The monomer–dimer gas on a three-dimensional net with coordination 3, 4 and 5

The infinite net has sites A, B and C in each cell (r₁,r₂,r₃). The bonds are A–B, A–B(1,0,0), A–C, A–C(0,1,0), A–C(0,0,−1), B–C and their translates, where a bare letter means cell 0. Dimers cover bonds, no two sharing a site, with activity z = 1/2. Bound the pressure p = lim (ln Z)/N per site.

Bounds are rounded outwards (lower ones down, upper ones up). Gaps and percentages come from the printed numbers.

By Heilmann–Lieb the matching polynomial's roots are real, with squares x ≤ 4(5 − 1) = 16. So p is the mean of g(x) = ½ ln(1 + (1/2)x), whose derivatives alternate in sign. By Godsil, ⟨xᵏ⟩ counts closed walks of length 2k on the tree of self-avoiding paths.

From A, the paths of 1, 2, … steps number 5, 13, 42, 116, 357, and the closed walks of 2, 4, … steps 5, 5² + 2×2 + 3×3 = 38, 5³ + 2×5×13 + 2×2² + 3×3² + 42 = 332, then 3128 and 30894.
From B, the paths of 1, 2, … steps number 3, 11, 32, 98, 279, and the closed walks of 2, 4, … steps 3, 3² + 2×4 + 3 = 20, 3³ + 2×3×11 + 2×4² + 3² + 32 = 166, then 1522 and 14784.
From C, the paths of 1, 2, … steps number 4, 14, 36, 114, 326, and the closed walks of 2, 4, … steps 4, 4² + 3×4 + 2 = 30, 4³ + 2×4×14 + 3×4² + 2² + 36 = 264, then 2502 and 24804.
With one ring of 3 bonds per cell, the mean first departs from that on the tree of all non-reversing paths at k = 3: 256 − 6×1/3 = 254.

For k = 0, 1, …, the moments mₖ = ⟨xᵏ⟩ begin 1, 4, 88/3, 254, 2384, 23494, 717874/3, 7488332/3. The means of (16 − x)xᵏ begin 12, 104/3, 646/3, 1680, 14650, 409838/3.

A Gauss, Radau or Lobatto rule replaces the spectrum by a few weighted nodes with the same moments up to order K, fixing none, one or both ends of x's range as nodes. The others are the roots of a polynomial that is orthogonal under the weight which vanishes at those ends. The rule integrates a Hermite interpolant of g, whose remainder has one sign, so rules with a node at 0 give lower bounds and the others upper bounds.
K = 1: Lobatto gives (3/4) g(0) + (1/4) g(16), so p ≥ 0.274.
   Gauss gives g(4), so p ≤ 0.550.
K = 2: Radau gives (5/11) g(0) + (6/11) g(22/3), so p ≥ 0.420.
   Radau gives (54/59) g(26/9) + (5/59) g(16) ≈ 0.4090 + 0.0931, so p ≤ 0.503.
K = 3: Lobatto gives 0.40119 g(0) + 0.57016 g(323/52) + (175/6108) g(16) ≈ 0 + 0.403 + 0.031, so p ≥ 0.434.
   Gauss, from the roots of 12x² − 123x + 140, gives 0.64722 g(1.3041) + 0.3528 g(8.946) ≈ 0.1625 + 0.2998, so p ≤ 0.463.
K = 4: Radau, from the roots of 350x² − 4692x + 12183, gives 0.30220 g(0) + 0.45535 g(3.522) + 0.24245 g(9.884) ≈ 0 + 0.231 + 0.216, so p ≥ 0.447.
   Radau, from the roots of 3110x² − 28564x + 26711, gives 0.5950 g(1.057) + 0.39497 g(8.128) + 0.010063 g(16) ≈ 0.1262 + 0.3204 + 0.0111, so p ≤ 0.458.
K = 5: Lobatto, from the roots of 26711x² − 328740x + 747525, gives 0.27806 g(0) + 0.43513 g(3.0101) + 0.28327 g(9.2972) + 0.0035380 g(16) ≈ 0 + 0.1998 + 0.2452 + 0.0039, so p ≥ 0.4489.
   Gauss, from the roots of 11045x³ − 181920x² + 731463x − 394962, gives 0.4765 g(0.6370) + 0.3494 g(5.360) + 0.17413 g(10.474) ≈ 0.0659 + 0.2276 + 0.1594, so p ≤ 0.4529.
K = 6: Radau, from the roots of 197481x³ − 3843586x² + 20999967x − 27630723, gives 0.2250 g(0) + 0.3631 g(1.930) + 0.28073 g(6.6809) + 0.1312 g(10.85) ≈ 0 + 0.1226 + 0.2061 + 0.1220, so p ≥ 0.4507.
   Radau, from the roots of 4988623x³ − 76915910x² + 282149641x − 133292909, gives 0.4485 g(0.5527) + 0.3432 g(4.805) + 0.20711 g(10.060) + 0.001213 g(16) ≈ 0.05472 + 0.21013 + 0.18606 + 0.00133, so p ≤ 0.4523.

Gaps are relative to the last row's midpoint, p ≈ 0.451, and some odd K are skipped.
K | p ≥ | p ≤ | gap/p
6 | 0.4507 | 0.4523 | 0.35%
7 | 0.45096 | 0.45158 | 0.14%
8 | 0.45124 | 0.45149 | 0.055%
10 | 0.451325 | 0.451368 | 0.0095%
12 | 0.4513391 | 0.4513464 | 0.0016%
14 | 0.4513414 | 0.4513428 | 0.00031%
15 | 0.45134162 | 0.45134218 | 0.00012%
These rules and 15 exact moments took 2 s. The Mayer series begins 1 − 11/6 + 127/24 − 149/8 ≈ −14.17, with growing terms. At K = 8, knowing only x ≤ 32 gives p ≤ 0.45154, and having no ceiling p ≤ 0.45158, which multiply the gap by 1.2 and 1.4.

The covered share of the sites is ρ = ⟨zx/(1 + zx)⟩. Its derivatives in x alternate too, and the rules without the top node are Padé approximants. These are the first few.
ρ ≤ 4z/(1 + 4z) ≤ 0.6667
ρ ≥ 12z/(3 + 22z) ≥ 0.4285
ρ ≤ (48z + 140z²)/(12 + 123z + 140z²) ≤ 0.5438
ρ ≥ (4200z + 25504z²)/(1050 + 14076z + 36549z²) ≥ 0.4920
ρ ≤ (132540z + 1211080z² + 1184886z³)/(33135 + 545760z + 2194389z² + 1184886z³) ≤ 0.5158
K = 15 gives 0.5085983 ≤ ρ ≤ 0.5086051. The Bethe approximation, which ignores rings, gives p ≈ 0.4526, and that lies 0.28% of p above the upper bound.